Ground-state conditions on ⟨X⟩ for the transverse-field Ising ferromagnet on the bilayer square lattice, J = (−1, −1), h = 6

Spins 1/2 with Pauli matrices X, Y, Z sit on the infinite bilayer square lattice. Its 2D cell has two sites (A1, A2), and A1(1,0) is A1 shifted by (1,0) cells. Each cell's five bonds form two symmetry classes:
class 1, J₁ = −1: A1–A1(1,0), A1–A1(0,1), A2–A2(1,0), A2–A2(0,1) (in a layer, making separate nets)
class 2, J₂ = −1: A1–A2 (rungs, making dimers)
H = Σ J ZᵢZⱼ − h Σ Xᵢ counts each bond once, with h = 6. Bound x, the mean of ⟨X⟩ over the sites, from both sides, for every periodic state that has the least energy per site, e.

Bounds and ranges are rounded outwards (lower ends down, upper ends up). Widths and percentages come from the printed numbers.

Let z₁, z₂ be the means of ⟨ZZ⟩ over each class and x that of ⟨X⟩ over the sites. Then e = −2z₁ − 0.5 z₂ − 6x. A ground state is stationary, ⟨[H, O]⟩ = 0 for any local O. It is also stable, ⟨P†[H, P]⟩ ≥ 0, as no local operator P can lower its energy (Bratteli–Kishimoto–Robinson). Both conditions are linear in the state, so they survive averaging over symmetries.

Call A1 site 0 and its neighbours A1(1,0), A1(−1,0), A1(0,1), A1(0,−1), A2 sites 1 to 5. Then
  [H, Z₀]/2i = 6Y₀
  [H, Y₀]/2i = −6Z₀ + X₀Z₁ + X₀Z₂ + X₀Z₃ + X₀Z₄ + X₀Z₅
For P = aZ₀ + ibY₀, stability reads a²(6x) + 2ab(6) + b²(6x + 4z₁ + z₂) ≥ 0 for all real a and b. So x > 0 and, since |⟨ZZ⟩| ≤ 1, the determinant gives 6x² + 5x ≥ 6. That alone proves x ≥ 0.666.
Stationarity of Y₀Z₁, with equivalent strings merged, is
  x + 6⟨Y₀Y₁⟩ − 6z₁ + ⟨X₀Z₁Z₂⟩ + 2⟨X₀Z₁Z₃⟩ + ⟨X₀Z₁Z₅⟩ = 0.

Any state bounds e from above. These repeat a unit along the given cell vectors, perhaps with commuting or disjoint gates on top, so that interval arithmetic can evaluate them on the infinite lattice.
optimized unit | repeated by | e ≤
two unentangled spins | (1,0) (0,1) | −6 + 10⁻⁶
two spins with 5 commuting gates exp(−iθSᶻSᶻ), one a bond, in local axes | (1,0) (0,1) | −6.1019
one 16-site cluster | (2,−2) (1,3) | −6.0751
one 16-site cluster joined by four 4-site gates | (2,2) (2,−2) | −6.1063

The matrix ⟨P†Q⟩ over any list of operators is positive semidefinite in every state. A ground state averaged over symmetries keeps its energy, so entries can be equated under translations and 16 point operations, and many vanish or coincide by spin symmetries and time reversal. Optimizing over the remaining entries, or moments, is a semidefinite program, whose dual certificate is verified in interval arithmetic. The list is centred on A1, with 1 included, and reach is the sum of an operator's sites' distances from the centre, in bonds. This positivity uses X, Y, Z to reach 3 (114); H's own bond strings to reach 5 (65); other Pauli strings on bonds to reach 1 (40); products of spins two steps apart to reach 2 (198). Stability uses X, Y, Z to reach 2 (54); bond strings to reach 1 (45). The equations come from those short products O of two listed operators whose commutator needs no new moment. Each row minimizes and maximizes x, and also e where no trial energy is assumed.
row | constraints | moments | equations | x | width, of the possible 2 | e | seconds for x
1 | positivity, and e at most the unentangled state's | 1224 | 0 | 0.901 to 1.000 | 5.0% | ≥ −6.1096 | 5
2 | positivity, and e at most the best trial state's | 1224 | 0 | 0.970 to 0.987 | 0.85% | ≥ −6.1096 | 6
3 | positivity and stationarity, with no trial state | 1224 | 21 | −0.981 to 0.981 | 98% | −6.1096 to 6.1096 | 5
4 | row 3, and stability for P on one site | 1224 | 21 | 0.940 to 0.981 | 2.1% | −6.1096 to −6.0030 | 4
5 | row 3, and stability for sums of one-site operators | 1236 | 26 | 0.976 to 0.981 | 0.25% | −6.1096 to −6.1018 | 5
6 | row 5, with bond strings in those sums | 1392 | 68 | 0.979 to 0.981 | 0.10% | −6.1096 to −6.1084 | 7
7 | row 6 without stationarity | 1392 | 0 | 0.977 to 0.981 | 0.20% | −6.1096 to −6.1083 | 7
8 | row 6, and e at most the best trial state's | 1392 | 68 | 0.979 to 0.981 | 0.10% | ≥ −6.1096 | 8
9 | row 8 with longer lists | 3239 | 269 | 0.979 to 0.981 | 0.10% | ≥ −6.1093 | 58

Row 9 takes three-spin products to reach 2 (270) for positivity and X, Y, Z to reach 4 (198) for stability. The trial energy alone (row 2) leaves a window of 0.017, stability and stationarity alone (row 6) leave 0.002, and together (row 8) they leave 0.002. With no wavefunction at all, the conditions prove e ≤ −6.1084, which beats every trial state here.

The rows' certificates aren't printed. Row 9 gives the best lower bound on e, and row 6 the best upper one. So −6.1093 ≤ e ≤ −6.1084. Quantum Monte Carlo on 968 sites at temperature 1/10 gives an uncertified −6.1063 ± 0.0018, which is 0.0021 above the upper bound, but within twice its error of it.
The result is 0.979 ≤ x ≤ 0.981, from row 6. The unentangled state has 1.000, which is ruled out, and the best trial state has 0.982, which is ruled out. Row 8 also bounds other symmetry-averaged means:
mean | proved range
z₁ | 0.090 to 0.094
z₂ | 0.092 to 0.096
ZZ on A1–A1(1,1) (2 steps apart) | 0.022 to 0.029
ZZ on A1–A2(1,0) (2 steps apart) | 0.024 to 0.029
ZZ on A1–A2(1,1) (3 steps apart) | 0.007 to 0.017
ZZ on A1–A1(2,1) (3 steps apart) | 0.001 to 0.013

At other fields, row 6 needs no trial state to give:
h | x | e | width of e's range, relative to its lower end
2 | 0.408 to 0.835 | −2.9065 to −2.2858 | 21%
4 | 0.855 to 0.951 | −4.1977 to −4.1646 | 0.79%
8 | 0.989 to 0.990 | −8.0802 to −8.0799 | 0.0037%
10 | 0.993 to 0.994 | −10.0636 to −10.0633 | 0.0030%
14 | 0.996 to 0.997 | −14.0451 to −14.0449 | 0.0014%